The anatomy of a DQG certificate for the cyanide ion (CN⁻), (4e, 4o)

The bond length is set to 1.18 Å. H is the Coulomb Hamiltonian of 4 electrons in the 4 natural orbitals of a ¹A₁ CASSCF/cc-pVTZ solution, with 5 inner orbitals (5 a₁) kept full. This finite model is defined by its integrals in double precision, and its lower bounds say nothing about the continuum.

Orbitals (C2v labels; main atomic weights):
1 (b₁), 2 (b₂): π; N 2p 59%, C 2p 40%
3 (b₁), 4 (b₂): π*; C 2p 57%, N 2p 41%

The determinant Φ with occupations |2200⟩ lies at −92.3304 hartree. E is H's lowest singlet eigenvalue, in millihartree (mEh) from there, and −E will be called the correlation energy. Which spin and symmetry blocks of the D, Q and G conditions carry the lower bound, and which squares hold its slack?

Energy bounds are rounded outwards (lower ones down, upper ones up). The gaps and percentages that follow come from the printed numbers, except the channels' shares in Φ and Ψ, which are rounded to add up to 100%.

⟨H⟩ is linear in the one- and two-electron density matrices (the moments), so its minimum under conditions that every state obeys is a lower bound, here certified in interval arithmetic. The minimizing moments are called the optimum. With annihilators a, occupations n = a†a and their total N, ⟨B†B⟩ ≥ 0 for any linear combination B of monomials aa (D), a†a† (Q) or a†a (G). For aaa (T1) or a†aa (T2), the three-electron terms cancel in ⟨B†B + BB†⟩ ≥ 0. T2′ is ⟨B†B + CC†⟩ ≥ 0, where C is of type a†aa and B adds single annihilators to it. The moments are spin-invariant, and obey the sum rules ⟨X(N − 4)⟩ = ⟨XS_z⟩ = 0 for X = 1 or a†a. So the 4 electrons form 3 singlet and 3 triplet pairs, as do the 4 holes. The singlet operators are P(p,q) = (a_p↑a_q↓ + a_q↑a_p↓)/√2, P(p,p) = a_p↑a_p↓ and C(p,q) = (a†_p↑a_q↑ + a†_p↓a_q↓)/√2, and the triplets are represented by R(p,q) = a_p↑a_q↑ and M(p,q) = a†_p↑a_q↓. Each condition thus splits into a singlet and a triplet channel, which are matrices with a row for each operator.

Full CI (12 ¹A₁ functions) gives a state Ψ with the leading weights |2200⟩ 0.944, |1111⟩ 0.022, |0220⟩ 0.016, |2002⟩ 0.016, |0022⟩ 0.0014, |2020⟩ 0.00029 and occupations 1.943, 1.943, 0.057, 0.057. Ψ proves E ≤ −73.913 and is numerically exact, so a lower bound's gap to that is its own slack. DQG gives E ≥ −76.16 in 0.06 s, a gap of 2.247 mEh, or 3.0% of the correlation energy.

The multipliers found write H − L = Σ w B†B, with L the bound and w ≥ 0 in mEh, up to the sum rules and the spin average. So in Φ the squares add up to −L = 76.16 mEh. These are the largest, with the leading terms of each normalized B (all such details are uncertified).
block | terms of B that annihilate Φ | its other terms | w | ⟨B†B⟩ in Φ | product
G singlet A₁ | 0.68 C(1,3) − 0.68 C(2,4) + … | 0.19 C(3,1) − 0.19 C(4,2) | 843 | 0.073 | 61.5
G triplet A₁ | 0.70 M(1,3) − 0.70 M(2,4) + … | −0.12 M(3,1) + 0.12 M(4,2) | 299 | 0.028 | 8.37
D singlet A₁ | 0.70 P(3,3) + 0.70 P(4,4) + … | 0.11 P(1,1) + 0.11 P(2,2) | 133 | 0.023 | 3.06
Q singlet A₁ | 0.70 P†(1,1) + 0.70 P†(2,2) + … | 0.11 P†(3,3) + 0.11 P†(4,4) | 131 | 0.023 | 3.01
That is about all of the sum.

In Ψ they add up to the gap, and the bound would be exact if every B annihilated Ψ. These are the largest there.
block | terms of B that annihilate Φ | its other terms | w | ⟨B†B⟩ in Ψ | product
G singlet A₁ | 0.68 C(1,3) − 0.68 C(2,4) + … | 0.19 C(3,1) − 0.19 C(4,2) | 843 | 0.0013 | 1.10
G singlet A₁ | 0.71 C(1,3) + 0.71 C(2,4) + … | −0.02 C(1,1) + 0.02 C(2,2) − 0.01 C(3,1) − 0.01 C(4,2) | 257 | 0.0014 | 0.360
G singlet A₂ | 0.71 C(1,4) − 0.71 C(2,3) + … | 0.01 C(3,2) − 0.01 C(4,1) | 257 | 0.0014 | 0.360
G triplet A₁ | 0.70 M(1,3) − 0.70 M(2,4) + … | −0.12 M(3,1) + 0.12 M(4,2) | 299 | 0.00029 | 0.0867
That is 85% of the sum.

Each channel's share of those two sums, over all its squares before rounding, and the bound without it:
channel | rows | in Φ | in Ψ | E ≥ without it | factor on the gap
D singlet | 10 | 4% | 2% | −77.23 | ×1.48
D triplet | 6 | < 1% | 1% | −76.16 | ×1.00
Q singlet | 10 | 4% | 1% | −77.19 | ×1.46
Q triplet | 6 | < 1% | 1% | −76.16 | ×1.00
G singlet | 16 | 80% | 87% | −272.6 | ×88.4
G triplet | 16 | 12% | 8% | −78.20 | ×1.91

Without the G singlet, the optimum violates G, for example on orbitals 1, 2 [π] and 3, 4 [π*]. Take B₁ = a†₄↓a₂↓, B₂ = a†₃↓a₁↓ and B₃ = a†₂↑a₄↑.
rounded mean of | Ψ | optimum
B₁†B₁ = n₂↓(1−n₄↓) = n₂↓ − n₂↓n₄↓ | 0.971 | 0.886
B₂†B₂ = n₁↓(1−n₃↓) = n₁↓ − n₁↓n₃↓ | 0.971 | 0.886
B₃†B₃ = (1−n₂↑)n₄↑ = n₄↑ − n₂↑n₄↑ | 0.028 | 0.114
B₁†B₂ = a†₂↓a₄↓a†₃↓a₁↓ = −a†₂↓a†₃↓a₄↓a₁↓ | −0.021 | 0.000
B₁†B₃ = a†₂↓a₄↓a†₂↑a₄↑ = a†₂↑a†₂↓a₄↓a₄↑ | −0.128 | −0.318
B₂†B₃ = a†₁↓a₃↓a†₂↑a₄↑ = a†₁↓a†₂↑a₄↑a₃↓ | 0.084 | 0.318
For B = B₁ − B₂ + 3B₃, the last column gives ⟨B†B⟩ = 0.886 + 0.886 + 9×0.114 − 2×0.000 − 6×0.318 − 6×0.318 = −1.018, against 0.964 in Ψ.

Without the G triplet, the optimum violates G, for example on orbitals 1, 2 [π] and 3, 4 [π*]. Take B₁ = a†₄↑a₂↓, B₂ = a†₃↑a₁↓ and B₃ = a†₁↑a₃↓.
rounded mean of | Ψ | optimum
B₁†B₁ = n₂↓(1−n₄↑) = n₂↓ − n₂↓n₄↑ | 0.9611 | 0.9598
B₂†B₂ = n₁↓(1−n₃↑) = n₁↓ − n₁↓n₃↑ | 0.9611 | 0.9598
B₃†B₃ = (1−n₁↑)n₃↓ = n₃↓ − n₁↑n₃↓ | 0.0181 | 0.0230
B₁†B₂ = a†₂↓a₄↑a†₃↑a₁↓ = −a†₂↓a†₃↑a₄↑a₁↓ | −0.0067 | −0.0076
B₁†B₃ = a†₂↓a₄↑a†₁↑a₃↓ = a†₁↑a†₂↓a₄↑a₃↓ | −0.0265 | −0.0534
B₂†B₃ = a†₁↓a₃↑a†₁↑a₃↓ = −a†₁↑a†₁↓a₃↓a₃↑ | 0.1276 | 0.1486
For B = B₁ − 2B₂ + 12B₃, the last column gives ⟨B†B⟩ = 0.9598 + 4×0.9598 + 144×0.0230 + 4×0.0076 − 24×0.0534 − 48×0.1486 = −0.2730, against 0.6779 in Ψ.

Without the D singlet, the optimum violates D, for example on orbitals 1 [π] and 3 [π*]. Take B₁ = a₁↓a₁↑ and B₂ = a₃↓a₃↑.
rounded mean of | Ψ | optimum
B₁†B₁ = n₁↑n₁↓ | 0.9607 | 0.9605
B₂†B₂ = n₃↑n₃↓ | 0.0177 | 0.0177
B₁†B₂ = a†₁↑a†₁↓a₃↓a₃↑ | −0.1276 | −0.1394
In the last column the cross term's size exceeds the Cauchy–Schwarz limit √(0.9605×0.0177) = 0.1304. For B = B₁ + 6B₂, ⟨B†B⟩ = 0.9605 + 36×0.0177 − 12×0.1394 = −0.0751, against 0.0667 in Ψ.

Without the Q singlet, the optimum violates Q, for example on orbitals 2 [π] and 4 [π*]. Take B₁ = a†₄↑a†₄↓ and B₂ = a†₂↑a†₂↓.
rounded mean of | Ψ | optimum
B₁†B₁ = (1−n₄↑)(1−n₄↓) = 1 − n₄↑ − n₄↓ + n₄↑n₄↓ | 0.9607 | 0.9605
B₂†B₂ = (1−n₂↑)(1−n₂↓) = 1 − n₂↑ − n₂↓ + n₂↑n₂↓ | 0.0177 | 0.0177
B₁†B₂ = a₄↓a₄↑a†₂↑a†₂↓ = a†₂↑a†₂↓a₄↓a₄↑ | −0.1276 | −0.1392
In the last column the cross term's size exceeds the Cauchy–Schwarz limit √(0.9605×0.0177) = 0.1304. For B = B₁ + 6B₂, ⟨B†B⟩ = 0.9605 + 36×0.0177 − 12×0.1392 = −0.0727, against 0.0667 in Ψ.

Dropping a single symmetry block of G gives these lower bounds, and factors on the gap.
symmetry | rows | singlet | triplet
A₁ | 8 | −272.6 (×88.4) | −78.20 (×1.91)
A₂ | 8 | −81.00 (×3.15) | −76.17 (×1.00)

Adding three-index channels to DQG, one at a time:
added | rows | E ≥ | gap closed | seconds
T1 doublet | 20 | −75.584 | 26% | 0.08
T1 quartet | 4 | −76.16 | 0% | 0.07
T2′ doublet | 68 | −74.568 | 71% | 0.1
T2′ quartet | 24 | −75.584 | 26% | 0.08
all four | 116 | −74.568 | 71% | 0.1